10 to 1000 bosons with quartic springs with a core in one dimension

N identical bosons move in the one-dimensional continuum at zero total momentum, with H = Σpᵢ²/2m + Σv(rᵢⱼ) and
v(r) = r⁴ + 15 exp(−(r/0.5)²).
Units are ħ = m = 1. Bound ε, the ground-state energy divided by the number of pairs N(N − 1)/2, for N = 10, 25, 50 and 1000.

Bounds are rounded outwards (lower ones down, upper ones up), as are the terms that add up to them. Percentages come from the printed numbers.

H is the sum over pairs of h = ap² + v with a = 2/N, so ε is at least h's lowest level (Hall–Post). Averaging over triples or quadruples instead needs the ground state of three or four bosons with ħ²/m = 3a/2 or 2a, which Temple's inequality can enclose. A real state also has a structure factor S(q) = 1 + (N − 1)⟨exp(iq·r)⟩ ≥ 0, which the pair problem ignores. Any φ with a positive Fourier transform makes use of it: Σφ(rᵢⱼ) ≥ −Nφ(0)/2, so ε is at least the lowest level of h − φ, less φ(0)/(N − 1). For φ = Σc exp(−(r/b)²) the condition is Σcb exp(−b²q²/4) > 0, which is checked for all q. Where S is negative, φ is fitted with up to two, four and six Gaussians, and a fit is shown only if it closes a further 1% of the gap. From above, a Gaussian in which r has variance s gives ε ≤ a/4s + 3 s² + 15/√(1 + 8s), and a Hartree state puts every particle in one even orbital of freer shape.

N = 10. At a = 0.2, ε ≥ 3.01. Three bosons could give at most 14.31/3, but no gain was certified. Four bosons could give at most 33.03/6, but no gain was certified. The lowest level of h has S(3.03) ≈ −5.89, which no real state can have. With φ = 28.1 exp(−(r/0.66)²) − 20.1 exp(−(r/0.92)²), ε ≥ 5.23 − 8/9 ≥ 4.34 (0.2 s). With φ = 60.2 exp(−(r/0.79)²) − 80.5 exp(−(r/1.1)²) + 34.4 exp(−(r/1.6)²) − 6.3 exp(−(r/2.2)²), ε ≥ 6.17 − 7.8/9 ≥ 5.30 (0.4 s). At s = 0.658, ε ≤ 0.08 + 7.30 = 7.38, and the Hartree state gives 6.97.

N = 25. At a = 0.08, ε ≥ 2.35. Three bosons could give at most 12.40/3, but no gain was certified. Four bosons could give at most 30.55/6, but no gain was certified. The lowest level of h has S(3.10) ≈ −19.1, which no real state can have. With φ = 32.2 exp(−(r/0.65)²) − 23.2 exp(−(r/0.9)²), ε ≥ 5.19 − 9/24 ≥ 4.81 (0.2 s). With φ = 60.2 exp(−(r/0.77)²) − 86.4 exp(−(r/1.1)²) + 38.7 exp(−(r/1.5)²) − 4.2 exp(−(r/2.2)²), ε ≥ 6.16 − 8.3/24 ≥ 5.81 (0.7 s). At s = 0.652, ε ≤ 0.04 + 7.30 = 7.34, and the Hartree state gives 6.89.

N = 50. At a = 0.04, ε ≥ 2.02. Three bosons could give at most 11.31/3, but no gain was certified. Four bosons could give at most 28.99/6, but no gain was certified. The lowest level of h has S(3.19) ≈ −42.1, which no real state can have. With φ = 33.1 exp(−(r/0.63)²) − 23.6 exp(−(r/0.88)²), ε ≥ 5.21 − 9.5/49 ≥ 5.01 (0.3 s). With φ = 54.3 exp(−(r/0.75)²) − 76.6 exp(−(r/1.1)²) + 35.1 exp(−(r/1.5)²) − 4.3 exp(−(r/2.1)²), ε ≥ 6.06 − 8.5/49 ≥ 5.88 (0.9 s). At s = 0.651, ε ≤ 0.02 + 7.30 = 7.32, and the Hartree state gives 6.85.

N = 1000. At a = 0.002, ε ≥ 1.39. The lowest level of h has S(3.29) ≈ −968, which no real state can have. With φ = 35.6 exp(−(r/0.61)²) − 25.5 exp(−(r/0.85)²), ε ≥ 4.94 − 10.1/999 ≥ 4.92 (1.1 s). With φ = 12.5 exp(−(r/0.55)²) + 25.9 exp(−(r/0.79)²) − 39.6 exp(−(r/1.1)²) + 10.3 exp(−(r/1.6)²), ε ≥ 5.64 − 9.1/999 ≥ 5.63 (2.4 s). With six Gaussians, ε ≥ 5.77 − 9.2/999 ≥ 5.76 (4.2 s). At s = 0.649, ε ≤ 0.01 + 7.30 = 7.31, and the Hartree state gives 6.81.

Summary. The Hall–Post gap runs up to the Hartree bound, so it includes that state's own error. It is relative to the Hartree state's height above min v ≈ 1.22, and the next column gives the share of it that this step closes.
N | Hall–Post gap | φ | energy per particle
10 | 69% | 58% | [23.85, 31.37]
25 | 80% | 76% | [69.72, 82.68]
50 | 86% | 80% | [144.0, 167.9]
1000 | 97% | 81% | [2877, 3402]